Certifying the spin gap of an 11-site piece of the triangular lattice in the Hubbard model

The sites, with one orbital each, lie on a triangular grid:

 1   2
   3   4   5
 6       7   8   9
  10          11

The 15 nearest-neighbour bonds are 1–2–3–4–5, 7–8–9, 1–3, 2–4, 3–6, 4–7, 5–7, 5–8, 6–10, 8–11 and 9–11. The Hamiltonian is H = −t Σ hᵢⱼ + U Σ nᵢ↑nᵢ↓, where hᵢⱼ = Σσ (c†ᵢσ cⱼσ + h.c.) hops along a bond. Here t = 1 and U = 2, so energies are in units of t.

For six electrons in this finite lattice model, E(S) is the lowest energy with total spin S. Which spin lies lowest, and by how much?

Bounds are rounded outwards (lower ones down, upper ones up). Gaps and percentages come from the rounded numbers.

The one-electron levels are −3.140, −2.422, −1.375, −1, 0.299, 0.569, 1 (twice), 1.264, 1.642 and 2.163, so six free electrons close a shell below a gap of 0.375. Site by site, the frontier orbitals are (0.20, 0.07, 0.20, −0.30, −0.34, 0.31, −0.34, 0.17, 0.46, 0.22, 0.46) at −1.375 and (0.30, 0.30, 0, 0, −0.15, −0.60, −0.15, 0, 0.15, −0.60, 0.15) at −1.

S | multiplets | free electrons | E(S) ≤ (Lanczos vector)
0 | 9,075 | −13.87 | −12.466
1 | 13,068 | −13.50 | −12.351
2 | 4,620 | −10.78 | −10.042
3 | 462 | −7.07 | −7.068

The trial states suggest Δ = E(1) − E(0) ≈ 0.115, but a positive lower bound on Δ needs a lower bound on E(1) above −12.466. We minimize ⟨H⟩ over moments for which ⟨A†B⟩ is a positive semidefinite matrix, and verify the dual solution in interval arithmetic. The sector enters as ⟨A†Z⟩ = 0 for Z = Σnᵢ − 6 and the total Sᶻ − S and S⁺, which annihilate a multiplet's top state. Moments are averaged over the four permutations of the sites that preserve H. Rung 0 draws A and B from 1, cᵢσ, nᵢ, nᵢ↑nᵢ↓, cᵢ↑cᵢ↓ and the spins Sᵢ, and each later rung adds a family, all together with adjoints, spin-rotated images and i ↔ j.

rung | added | moments | seconds | E(0) ≥ | E(1) ≥ | Δ ≥ | Δ ≤
0 | – | 282 and 515 | 0.2 | −13.875 | −13.500 | −1.034 | 1.524
1 | nᵢ↓cᵢ↑ on the 11 sites | 394 and 739 | 0.5 | −12.859 | −12.504 | −0.038 | 0.508
2 | Sᶻᵢcⱼ↑ + S⁻ᵢcⱼ↓ on the 15 bonds | 918 and 1847 | 4.8 | −12.585 | −12.403 | 0.063 | 0.234
3 | Sᶻᵢcₖ↑ + S⁻ᵢcₖ↓ on the 14 pairs i, k two bonds apart | 1634 and 3460 | 23 | −12.531 | −12.386 | 0.080 | 0.180

Rung 2 is the first to prove Δ > 0, and the last bracket is 87% as wide as the expected gap. For the other spins, rung 0 without the condition on S⁺ gives E(S) ≥ −10.778 for all S ≥ 2. So the ground state is a singlet, and these bounds put every other spin at least 0.080 higher. The differences of each rung's two lower bounds, 0.355, 0.182 and 0.145 from rung 1 on, are only estimates. At rung 2, a rotation-invariant mixture with only ⟨S²⟩ ≥ 2 has 918 moments and gives E(1) ≥ −12.585, a loss of 0.182. Keeping Sᶻ = 1 but dropping the condition on S⁺ gives −12.403, with no loss at these digits.

Some uncertified moments at rung 3, beside the symmetry-averaged trial states', are:

moment | S = 0, optimum | S = 0, trial | S = 1, optimum | S = 1, trial
⟨Sᶻ₁⟩ | 0.000 | 0.000 | 0.067 | 0.065
⟨Sᶻ₂⟩ | 0.000 | 0.000 | 0.039 | 0.037
⟨Sᶻ₃⟩ | 0.000 | 0.000 | 0.012 | 0.009
⟨Sᶻ₄⟩ | 0.000 | 0.000 | 0.039 | 0.038
⟨Sᶻ₅⟩ | 0.000 | 0.000 | 0.068 | 0.070
⟨Sᶻ₆⟩ | 0.000 | 0.000 | 0.227 | 0.228
⟨Sᶻ₈⟩ | 0.000 | 0.000 | 0.0005 | −0.003
⟨Sᶻ₉⟩ | 0.000 | 0.000 | 0.126 | 0.129
⟨h₁₂⟩ | 0.863 | 0.846 | 0.981 | 0.987
⟨h₁₃⟩ | 0.963 | 0.970 | 0.961 | 0.967
⟨h₂₃⟩ | 1.069 | 1.077 | 1.101 | 1.110
⟨h₂₄⟩ | 0.793 | 0.802 | 0.765 | 0.765
⟨h₃₄⟩ | 0.688 | 0.682 | 0.769 | 0.772
⟨h₃₆⟩ | 0.745 | 0.745 | 0.589 | 0.581
⟨h₄₅⟩ | 0.879 | 0.885 | 0.789 | 0.784
⟨h₅₇⟩ | 1.101 | 1.111 | 1.065 | 1.067
electrons per orbital at −2.422 | 1.965 | 1.970 | 1.962 | 1.972
electrons per orbital at −1.375 | 1.607 | 1.686 | 1.004 | 0.992
electrons per orbital at −1.000 | 0.381 | 0.293 | 0.992 | 0.996
electrons per orbital at 0.299 | 0.012 | 0.012 | 0.014 | 0.010

For other values of U the first rungs give these lower bounds on Δ.

U | E(0) ≤ | E(1) ≤ | difference | rung 1 | rung 2
−8 | −28.220 | −23.647 | 4.573 | 2.825 | 3.411
−2 | −16.165 | −15.176 | 0.989 | 0.715 | 0.860
1 | −13.072 | −12.868 | 0.204 | 0.155 | 0.187
4 | −11.627 | −11.577 | 0.050 | −0.362 | −0.085
8 | −10.687 | −10.668 | 0.019 | −0.828 | −0.254
16 | −9.889 | −9.882 | 0.007 | −1.309 | −0.413